Bounds on the spread of a 6a₁ hole in SiF₂

SiF₂ lies in the yz plane, with z pointing from Si along the bisector of its two equal bonds. It has Si–F = 1.63 Å and ∠FSiF = 100°. Ĥ is the Coulomb Hamiltonian of 14 electrons (18 more are frozen) in 10 orbitals: 6a₁² 4b₂² 7a₁² 2b₁² 1a₂² 5b₂² 8a₁² of Hartree–Fock (RHF) in cc-pVDZ, and the 3 virtual combinations closest to the STO-3G space. Its rounded integrals define a finite-basis problem, not the continuum one. Energies are in eV, with totals counted from E(RHF) = −487.895 Eh. The Fock levels are 6a₁ −21.34 (76% on F), 4b₂ −19.21 (89% on F), 7a₁ −18.67 (94% on F), 2b₁ −18.32 (90% on F), 1a₂ −17.52 (100% on F), 5b₂ −17.18 (100% on F), 8a₁ −11.20 (83% on Si), 3b₁ 3.60 (91% on Si), 6b₂ 9.92 (82% on Si) and 9a₁ 11.34 (76% on Si). Percentages are uncertified weights of orbitals on sets of like atoms and, below, of vectors in excitations i → a of the RHF determinant (only the largest are listed).

ψ is the lowest of 1294 ¹A₁ states (in C₂v). An electron is suddenly removed from 6a₁. Bound the probability F(t) that the ion is left less than t above ψ, from k Lanczos steps on the normalized hole state. Their diagonal and off-diagonal elements a_k and b_k are fixed by its first 2k energy moments (ψ comes from an untimed, verified diagonalization). Bounds are rounded outwards. Widths are taken from the printed bounds; other table entries, intermediate steps and diagnostics use unrounded values.

The 6a₁ spin orbital has occupation 0.9955, and its hole spreads over 3498 ²A₁ states with mean a₁ = 21.637, against Koopmans' 21.34. The variance, b₁² = 6.083², is 15% 4b₂ 1a₂ → 3b₁, 14% 4b₂ 8a₁ → 6b₂ and 13% 4b₂ 5b₂ → 9a₁. By Cantelli, F(14) ≤ 6.083²/(6.083² + 7.637²) ≈ 0.389 and F(38) ≥ 16.363²/(6.083² + 16.363²) ≈ 0.878.

With a₂ = 43.012 and b₂ = 13.324, the orthonormal polynomials at t = 26 are p₁ = 4.363/6.083 = 0.7172 and p₂ = (−17.012×0.7172 − 6.083)/13.324 = −1.3723. So a line at 26 can hold at most 1/(1 + 0.7172² + 1.3723²) ≈ 0.295. It does so when the Lanczos matrix is extended to 3×3 with the diagonal element 26 − 13.324×0.7172/(−1.3723) ≈ 33.0, which gives the rounded weights 0.6803 at 18.6, 0.2943 at 26 and 0.0254 at 53. By the Chebyshev–Markov–Stieltjes inequalities, its weight below t, without and with that line, encloses the true one: F(26) is in [0.679, 0.975]. No gap is needed.

The chain goes on with (a, b) = (61.6, 25.7), (68.7, 30.0), …, and 32 steps take 390 ms. The table bounds F(t), and its last row the most that any cell of a fine partition of the energy axis can hold:
t | k = 1 | k = 2 | k = 4 | k = 8 | k = 16 | k = 32
14 | [0, 0.389] | [0, 0.130] | [0, 0.025] | [0, 0.009] | [0, 0.003] | [0, 0.002]
18 | [0, 0.737] | [0, 0.556] | [0, 0.320] | [0, 0.234] | [0, 0.035] | [0, 0.003]
20 | [0, 0.933] | [0, 0.933] | [0.026, 0.910] | [0.095, 0.888] | [0.509, 0.846] | [0.735, 0.810]
22 | [0.003, 1] | [0.200, 0.967] | [0.542, 0.927] | [0.623, 0.911] | [0.790, 0.861] | [0.803, 0.852]
24 | [0.130, 1] | [0.510, 0.972] | [0.729, 0.936] | [0.760, 0.924] | [0.814, 0.890] | [0.835, 0.868]
26 | [0.339, 1] | [0.679, 0.975] | [0.796, 0.946] | [0.813, 0.936] | [0.831, 0.921] | [0.849, 0.899]
30 | [0.653, 1] | [0.818, 0.983] | [0.849, 0.968] | [0.863, 0.960] | [0.885, 0.948] | [0.902, 0.940]
38 | [0.878, 1] | [0.900, 0.997] | [0.909, 0.994] | [0.925, 0.986] | [0.940, 0.977] | [0.946, 0.972]
any one line | ≤ 1 | ≤ 0.96 | ≤ 0.91 | ≤ 0.87 | ≤ 0.84 | ≤ 0.80

Diagonalization (uncertified) finds the main lines 0.78 at 19.36 (75% 6a₁ hole), 0.058 at 21.26 (75% 2b₁ 8a₁ → 3b₁), 0.035 at 25.05 (58% 8a₁² → 9a₁) and 0.032 at 28.60 (54% 4b₂ 8a₁ → 6b₂). The widest interval left, at t = 20, is 0.64 eV from the line at 19.36. By k = 32, at least 20% of the 6a₁ hole is provably outside its strongest line.

For each hole, the same bounds on F at a window's two ends bound the weight in it:
hole | occupation | a₁ | b₁ | k | heaviest Ritz line | window | weight in it
6a₁ | 0.995 | 21.64 | 6.08 | 32 | 0.786 at 19.36 | 17 to 21 | [0.776, 0.836]
4b₂ | 0.996 | 19.56 | 6.85 | 32 | 0.867 at 17.37 | 15 to 19 | [0.868, 0.872]
7a₁ | 0.999 | 18.93 | 6.94 | 32 | 0.872 at 16.57 | 15 to 19 | [0.871, 0.873]
2b₁ | 0.996 | 18.60 | 6.77 | 32 | 0.802 at 16.34 | 14 to 18 | [0.887, 0.889]
1a₂ | 0.997 | 17.79 | 7.06 | 32 | 0.898 at 15.62 | 14 to 18 | [0.897, 0.899]
5b₂ | 0.998 | 17.52 | 7.30 | 32 | 0.895 at 15.25 | 13 to 17 | [0.894, 0.896]
8a₁ | 0.980 | 11.51 | 3.99 | 32 | 0.971 at 10.89 | 9 to 13 | [0.970, 0.972]